A ground-state bootstrap for a spin-½ chain with XXZ, ZXX, YY and X terms

Each site n ∈ ℤ has a spin ½, with Pauli matrices Xₙ, Yₙ, Zₙ, and

H = Σₙ [−XₙXₙ₊₁Zₙ₊₂ − ZₙXₙ₊₁Xₙ₊₂ − YₙYₙ₊₁ + Xₙ].

Without a trial state, bound ⟨Xₙ⟩ and the energy per site, e, in every translation-invariant ground state.

Bounds are rounded outwards (lower ones down, upper ones up). Widths and percentages come from the printed bounds.

A ground state is stationary and no local operator A can lower its energy, so ⟨[H, A]⟩ = 0 and ⟨A†[H, A]⟩ ≥ 0. Here

[H, Xₙ] = 2i(Yₙ₋₁Zₙ + ZₙYₙ₊₁ − Xₙ₋₂Xₙ₋₁Yₙ − YₙXₙ₊₁Xₙ₊₂),
[H, Yₙ] = 2i(Zₙ + Xₙ₋₂Xₙ₋₁Xₙ − Zₙ₋₂Xₙ₋₁Zₙ − Xₙ₋₁ZₙZₙ₊₁ − Zₙ₋₁ZₙXₙ₊₁ + XₙXₙ₊₁Xₙ₊₂ − ZₙXₙ₊₁Zₙ₊₂),
[H, Zₙ] = 2i(−Yₙ − Yₙ₋₁Xₙ − XₙYₙ₊₁ + Zₙ₋₂Xₙ₋₁Yₙ + Xₙ₋₁YₙZₙ₊₁ + Zₙ₋₁YₙXₙ₊₁ + YₙXₙ₊₁Zₙ₊₂).

A semidefinite program over locally translation-invariant density matrices on four spins gives only ⟨Xₙ⟩ ≥ −1. Each line adds one equation, or the real part of one inequality, rescaled and with its strings translated to the origin. It was picked for its gain and brevity, from up to 12 violated ones tried at that step. Its value at the previous optimum and the program's new bound follow.
- A = X₁Y₂: ⟨Z₁ + X₁Z₂ − Z₁Z₂ + X₁X₃ − Z₁Z₃ + Y₁Z₂Y₃ + X₁X₂X₃X₄ − X₁X₂Y₃Y₄ − X₁Z₂X₃Z₄⟩ = 0 (was 2.00), and now ⟨Xₙ⟩ ≥ −0.832.
- A = Z₁Y₂: ⟨X₁ + Y₁Y₂ + Z₁X₂ − Z₁Z₂ + Y₁X₂Y₃ − Z₁X₂X₃X₄ − Z₁X₂Y₃Y₄ + Z₁Z₂X₃Z₄⟩ = 0 (was −0.93), and now ⟨Xₙ⟩ ≥ −0.783.
- A = Y₁: ⟨Z₁ + 2X₁X₂X₃ − X₁Z₂Z₃ − 2Z₁X₂Z₃ − Z₁Z₂X₃⟩ = 0 (was −0.23), and now ⟨Xₙ⟩ ≥ −0.776.
- A = X₁X₂ + Y₁Y₂ + Z₁Z₂: ⟨2Y₁Y₂ − 2Y₁Y₃ + 3X₁X₂Z₃ − 2X₁Z₂X₃ + 3Z₁X₂X₃ − X₁X₂Z₄ − Z₁X₂X₄ − X₁X₃Z₄ − Z₁X₃X₄⟩ ≥ 0 (was −0.14), and now ⟨Xₙ⟩ ≥ −0.773.

Starting afresh from ⟨Xₙ⟩ ≤ 1:
- A = 2Y₁Y₂ − Z₁X₂ − 2Z₁Z₂: ⟨33X₁ − 6Z₁ − 10Y₁Y₂ − 17X₁X₂Z₃ − 2X₁Z₂Z₃ − 19Z₁X₂X₃ + 2Z₁Z₂X₃ − 8Z₁X₂X₄ + 4Z₁X₂Z₄ + 4X₁X₃X₄ − 8X₁X₃Z₄⟩ ≤ 0 (was 37.00), and now ⟨Xₙ⟩ ≤ 0.834.
- A = Y₁Z₂: ⟨X₁ + X₁Z₂ + Y₁Y₂ − Z₁Z₂ + Y₁X₂Y₃ − X₁X₂X₃Z₄ − Y₁Y₂X₃Z₄ + Z₁X₂Z₃Z₄⟩ = 0 (was 1.05), and now ⟨Xₙ⟩ ≤ 0.674.
- A = X₂ − iY₁Z₂: ⟨X₁ − 2Y₁Y₂ + Y₁Y₃ − 2X₁X₂Z₃ + X₁Z₂X₃ − Z₁X₂X₃⟩ ≤ −1 (was −0.08), and now ⟨Xₙ⟩ ≤ 0.543.
- A = Y₁X₂: ⟨Z₁ + Z₁X₂ − Z₁Z₂ + X₁X₃ − Z₁Z₃ + Y₁Z₂Y₃ + X₁X₂X₃X₄ − Y₁Y₂X₃X₄ − Z₁X₂Z₃X₄⟩ = 0 (was 0.56), and now ⟨Xₙ⟩ ≤ 0.538.

Starting afresh from e ≤ 2.030:
- A = 2Z₂ + iY₁X₂: ⟨5X₁ − 10Y₁Y₂ + 4Y₁Y₃ − 10X₁X₂Z₃ + 4X₁Z₂X₃ − 12Z₁X₂X₃ − 8Z₁Z₂Z₃⟩ ≤ −4 (was 25.74), and now e ≤ 0.475.
- A = 2X₁Z₂ − Y₁Y₂ + 2Z₁X₂: ⟨5X₁ − 4Z₁ − 8Y₁Y₂ − 8Y₁Y₃ − 9X₁X₂Z₃ − 9Z₁X₂X₃ + 8Z₁Z₂Z₃ + 2X₁X₂X₄ + 2Z₁X₂Z₄ + 2X₁X₃X₄ + 2Z₁X₃Z₄⟩ ≤ 0 (was 12.99), and now e ≤ 0.290.
- A = Y₁Y₂ − 2iY₁Z₂: ⟨5X₁ + 2X₁X₂ − 2X₁Z₂ − 4Y₁Y₂ − 7X₁X₂Z₃ − 3Z₁X₂X₃ − 2X₁X₂Z₃X₄ − 2Z₁X₂X₃X₄⟩ ≤ −2 (was 2.99), and now e ≤ 0.155.

The state may be averaged over complex conjugation and over the Pauli strings that commute with H, which settles many equations. With the remaining ones that fit the window (for single strings A within it), and the inequalities of all A on k adjacent spins, the bounds are as follows. Widths are those of e, relative to the estimate |e| ≈ 2.10526 from the trial state below.

spins | k | equations | ⟨Xₙ⟩ | e | width / |e| | time
3 | 1 | 1 | −0.878 to 0.788 | −3.125 to 0.293 | 162% | 0.07 s
4 | 2 | 5 | −0.753 to 0.419 | −2.253 to −0.494 | 84% | 0.2 s
5 | 3 | 22 | −0.703 to 0.122 | −2.1703 to −1.223 | 45% | 2 s
6 | 3 | 94 | −0.683 to 0.043 | −2.157 to −1.264 | 42% | 33 s

A matrix-product state of bond dimension 32 has ⟨Xₙ⟩ = −0.6533 and proves e ≤ −2.10526. On five spins:

conditions | ⟨Xₙ⟩
equations only | −0.716 to 0.709
equations, k = 1 | −0.716 to 0.545
equations, k = 2 | −0.712 to 0.286
equations, k = 3 | −0.703 to 0.122
e ≤ −2.10526 only | −0.751 to −0.311
equations, k = 3, e ≤ −2.10526 | −0.678 to −0.451

The interval from commutators, of width 0.825, is 1.9 times wider than the one from the trial energy, of width 0.440. On five spins positivity alone gives e ≥ −2.1740, and commutators raise that to −2.1703, closing about 5% of its gap to −2.10526. Without a trial state, the best bounds are −0.683 ≤ ⟨Xₙ⟩ ≤ 0.043 and −2.157 ≤ e ≤ −1.264. They come from the first table's row for six spins. The programs' certificates are not printed.